A sum of squares for the Hubbard model on a triangle

The operator cᵢσ removes an electron of spin σ, with nᵢσ = c†ᵢσcᵢσ and nᵢ = nᵢ↑ + nᵢ↓. Summing over both spins, over all sites and over the bonds 1–2, 1–3, 2–3, H = −Σ t(c†ᵢσcⱼσ + h.c.) + Σ U nᵢ↑nᵢ↓. There are N particles. Enclose the lowest eigenvalue E₀ for
  (a) t = −1; U = 6; N = 4
  (b) t = 3 on 2–3 and 2 elsewhere; U = 3; N = 2

Bounds are rounded outwards (lower ones down, upper ones up). Unless stated otherwise, percentages come from the rounded numbers as printed.

(a) The aim is to write the energy as a constant plus squares A†A, whose means cannot be negative. H is unchanged by complex conjugation, ↑ ↔ ↓ and the site permutations (1 2 3) and (1 2). Average the ground state over the group that these generate, and write ≃ between operators that then have equal means. Then H ≃ 12c†₁↑c₂↑ + 18n₁↑n₁↓. Take
  A₁ = 2c₁↑ + 2c₂↑ + 2c₃↑ + 3n₁↓c₁↑ + 4n₂↓c₂↑ + 4n₃↓c₃↑
    A₁†A₁ = 4n₁↑ + 4n₂↑ + 4n₃↑ + 21n₁↑n₁↓ + 32n₂↑n₂↓ + 32n₃↑n₃↓ + (4c†₁↑c₂↑ + 4c†₁↑c₃↑ + 4c†₂↑c₃↑ + 6n₁↓c†₁↑c₂↑ + 6n₁↓c†₁↑c₃↑ + 8n₂↓c†₁↑c₂↑ + 8n₂↓c†₂↑c₃↑ + 8n₃↓c†₁↑c₃↑ + 8n₃↓c†₂↑c₃↑ + 12n₁↓n₂↓c†₁↑c₂↑ + 12n₁↓n₃↓c†₁↑c₃↑ + 16n₂↓n₃↓c†₂↑c₃↑ + h.c.) ≃ 12n₁↑ + 24c†₁↑c₂↑ + 85n₁↑n₁↓ + 88n₁↑c†₁↓c₂↓ + 80n₁↑n₂↑c†₁↓c₂↓
  A₂ = 6c†₁↑ − 2c†₃↑ − 4n₁↓c†₁↑ − n₂↓c†₂↑
    A₂†A₂ = 40 − 36n₁↑ − 32n₁↓ + n₂↓ − 4n₃↑ + 32n₁↑n₁↓ − n₂↑n₂↓ + (12c†₁↑c₃↑ − 8n₁↓c†₁↑c₃↑ + 6n₂↓c†₁↑c₂↑ − 2n₂↓c†₂↑c₃↑ − 4n₁↓n₂↓c†₁↑c₂↑ + h.c.) ≃ 40 − 71n₁↑ + 24c†₁↑c₂↑ + 31n₁↑n₁↓ − 8n₁↑c†₁↓c₂↓ − 8n₁↑n₂↑c†₁↓c₂↓
  (Σn − 4) ≃ −4 + 6n₁↑, whose mean is 0
Let W = A₁†A₁ + 11A₂†A₂ + 128(Σn − 4), and compare it with the energy term by term:
operator | coefficient in W | in 24H
c†₁↑c₂↑ | 24 + 11·24 = 288 | 288
n₁↑n₁↓ | 85 + 11·31 = 426 | 432
n₁↑ | 12 + 11·(−71) + 128·6 = −1 | 0
n₁↑c†₁↓c₂↓ | 88 + 11·(−8) = 0 | 0
n₁↑n₂↑c†₁↓c₂↓ | 80 + 11·(−8) = −8 | 0
1 | 11·40 + 128·(−4) = −72 | 0
So 24H ≃ W + 72 + n₁↑ + 6n₁↑n₁↓ + 8n₁↑n₂↑c†₁↓c₂↓. As ⟨W⟩ ≥ 0 and products of n's have means in [0, 1] and the other terms in [−½, ½], E₀ ≥ (72 − 4)/24 = 17/6 ≥ 2.8333.

For an upper bound, take the state (unnormalized; a ket lists its sites' occupations 0, ↑, ↓ or 2, and its own creation operators stand in the order of those sites, ↑ before ↓):
  |220⟩ − 2|2↑↓⟩ + 2|2↓↑⟩ + |202⟩ − 2|↑2↓⟩ − 2|↑↓2⟩ + 2|↓2↑⟩ + 2|↓↑2⟩ + |022⟩ on sites 1, 2 and 3, with ⟨c†₁↑c₂↑⟩ = ⟨c†₁↓c₂↓⟩ = ⟨c†₁↑c₃↑⟩ = ⟨c†₁↓c₃↓⟩ = ⟨c†₂↑c₃↑⟩ = ⟨c†₂↓c₃↓⟩ = −8/27, ⟨n₁↑n₁↓⟩ = ⟨n₂↑n₂↓⟩ = ⟨n₃↑n₃↓⟩ = 10/27
This gives 12·(−8/27) = −32/9 from the hopping and 18·(10/27) = 20/3 from the interaction. So ⟨H⟩ = 28/9 ≤ 3.1112.

Hence 2.8333 ≤ E₀ ≤ 3.1112, a gap of 7.8% of the energy that the trial state gains by hopping (3.556). Numerically (uncertified) E₀ ≈ 3.1010, so the lower bound has 96% of the slack. Of the unrounded lower bound's slack in the ground state, in shares rounded to add up, the squares in turn hold 9%, 3%, and the leftover terms 88%.

(b) H is unchanged by complex conjugation, ↑ ↔ ↓ and the site permutation (2 3). Average the ground state over the group that these generate, and write ≃ between operators that then have equal means. Then H ≃ −16c†₁↑c₂↑ − 12c†₂↑c₃↑ + 3n₁↑n₁↓ + 6n₂↑n₂↓. Take
  A₁ = 6c₁↑ − 4c₃↑ − n₁↓c₁↑ − n₂↓c₂↑ − 2n₃↓c₃↑
    A₁†A₁ = 36n₁↑ + 16n₃↑ − 11n₁↑n₁↓ + n₂↑n₂↓ + 20n₃↑n₃↓ − (24c†₁↑c₃↑ − 4n₁↓c†₁↑c₃↑ + 6n₂↓c†₁↑c₂↑ − 4n₂↓c†₂↑c₃↑ + 12n₃↓c†₁↑c₃↑ − n₁↓n₂↓c†₁↑c₂↑ − 2n₁↓n₃↓c†₁↑c₃↑ − 2n₂↓n₃↓c†₂↑c₃↑ + h.c.) ≃ 36n₁↑ + 16n₂↑ − 48c†₁↑c₂↑ − 11n₁↑n₁↓ + 21n₂↑n₂↓ + 8n₁↑c†₁↓c₂↓ − 36n₂↑c†₁↓c₂↓ + 8n₂↑c†₂↓c₃↓ + 6n₁↑n₂↑c†₁↓c₂↓ + 4n₂↑n₃↑c†₂↓c₃↓
  A₂ = 6c†₁↑ + 6c†₂↑ + 8c†₃↑ − n₁↓c†₁↑ − n₂↓c†₂↑ − 2n₃↓c†₃↑
    A₂†A₂ = 136 − 36n₁↑ − 11n₁↓ − 36n₂↑ − 11n₂↓ − 64n₃↑ − 28n₃↓ + 11n₁↑n₁↓ + 11n₂↑n₂↓ + 28n₃↑n₃↓ − (36c†₁↑c₂↑ + 48c†₁↑c₃↑ + 48c†₂↑c₃↑ − 6n₁↓c†₁↑c₂↑ − 8n₁↓c†₁↑c₃↑ − 6n₂↓c†₁↑c₂↑ − 8n₂↓c†₂↑c₃↑ − 12n₃↓c†₁↑c₃↑ − 12n₃↓c†₂↑c₃↑ + n₁↓n₂↓c†₁↑c₂↑ + 2n₁↓n₃↓c†₁↑c₃↑ + 2n₂↓n₃↓c†₂↑c₃↑ + h.c.) ≃ 136 − 47n₁↑ − 139n₂↑ − 168c†₁↑c₂↑ − 96c†₂↑c₃↑ + 11n₁↑n₁↓ + 39n₂↑n₂↓ + 28n₁↑c†₁↓c₂↓ + 36n₂↑c†₁↓c₂↓ + 40n₂↑c†₂↓c₃↓ − 6n₁↑n₂↑c†₁↓c₂↓ − 4n₂↑n₃↑c†₂↓c₃↓
  A₃ = 5n₂↓ − 6c†₂↓c₃↓ + 2n₂↑n₂↓
    A₃†A₃ = 25n₂↓ + 36n₃↓ + 24n₂↑n₂↓ − 36n₂↓n₃↓ − (30c†₂↓c₃↓ + 12n₂↑c†₂↓c₃↓ + h.c.) ≃ 61n₂↑ − 60c†₂↑c₃↑ + 24n₂↑n₂↓ − 36n₂↑n₃↑ − 24n₂↑c†₂↓c₃↓
  A₄ = 8n₁↑ − 9c†₁↑c₂↑ + 4n₁↑n₁↓
    A₄†A₄ = 64n₁↑ + 81n₂↑ + 80n₁↑n₁↓ − 81n₁↑n₂↑ − (72c†₁↑c₂↑ + 36n₁↓c†₁↑c₂↑ + h.c.) ≃ 64n₁↑ + 81n₂↑ − 144c†₁↑c₂↑ + 80n₁↑n₁↓ − 81n₁↑n₂↑ − 72n₁↑c†₁↓c₂↓
  (Σn − 2) ≃ −2 + 2n₁↑ + 4n₂↑, whose mean is 0
Let W = 2A₁†A₁ + 2A₂†A₂ + 4A₃†A₃ + A₄†A₄ − 21(Σn − 2):
operator | in W | in 36H
c†₁↑c₂↑ | 2·(−48) + 2·(−168) − 144 = −576 | −576
c†₂↑c₃↑ | 2·(−96) + 4·(−60) = −432 | −432
n₁↑n₁↓ | 2·(−11) + 2·11 + 80 = 80 | 108
n₂↑n₂↓ | 2·21 + 2·39 + 4·24 = 216 | 216
n₁↑n₂↑c†₁↓c₂↓ | 2·6 + 2·(−6) = 0 | 0
n₁↑c†₁↓c₂↓ | 2·8 + 2·28 − 72 = 0 | 0
n₁↑ | 2·36 + 2·(−47) + 64 − 21·2 = 0 | 0
n₂↑c†₁↓c₂↓ | 2·(−36) + 2·36 = 0 | 0
n₂↑n₃↑c†₂↓c₃↓ | 2·4 + 2·(−4) = 0 | 0
n₂↑c†₂↓c₃↓ | 2·8 + 2·40 + 4·(−24) = 0 | 0
n₂↑ | 2·16 + 2·(−139) + 4·61 + 81 − 21·4 = −5 | 0
n₂↑n₃↑ | 4·(−36) = −144 | 0
n₁↑n₂↑ | −81 | 0
1 | 2·136 − 21·(−2) = 314 | 0
So 36H ≃ W − 314 + 5n₂↑ + 28n₁↑n₁↓ + 81n₁↑n₂↑ + 144n₂↑n₃↑. Thus E₀ ≥ −157/18 ≥ −8.7223.

For an upper bound, take the state:
  4|200⟩ + 6|↑↓0⟩ + 6|↑0↓⟩ − 6|↓↑0⟩ − 6|↓0↑⟩ + 6|020⟩ + 7|0↑↓⟩ − 7|0↓↑⟩ + 6|002⟩ on sites 1, 2 and 3, with ⟨c†₁↑c₂↑⟩ = ⟨c†₁↓c₂↓⟩ = ⟨c†₁↑c₃↑⟩ = ⟨c†₁↓c₃↓⟩ = 17/55, ⟨c†₂↑c₃↑⟩ = ⟨c†₂↓c₃↓⟩ = 4/11, ⟨n₁↑n₁↓⟩ = 8/165, ⟨n₂↑n₂↓⟩ = ⟨n₃↑n₃↓⟩ = 6/55
This gives −16·(17/55) − 12·(4/11) = −512/55 from the hopping and 3·(8/165) + 6·(6/55) = 4/5 from the interaction. So ⟨H⟩ = −468/55 ≤ −8.5090.

Hence −8.7223 ≤ E₀ ≤ −8.5090, a gap of 2.3% of the energy that the trial state gains by hopping (9.309). Numerically E₀ ≈ −8.5168, so the lower bound has 96% of the slack. The squares hold 2%, 38%, 7%, 8%, and the leftover terms 45%.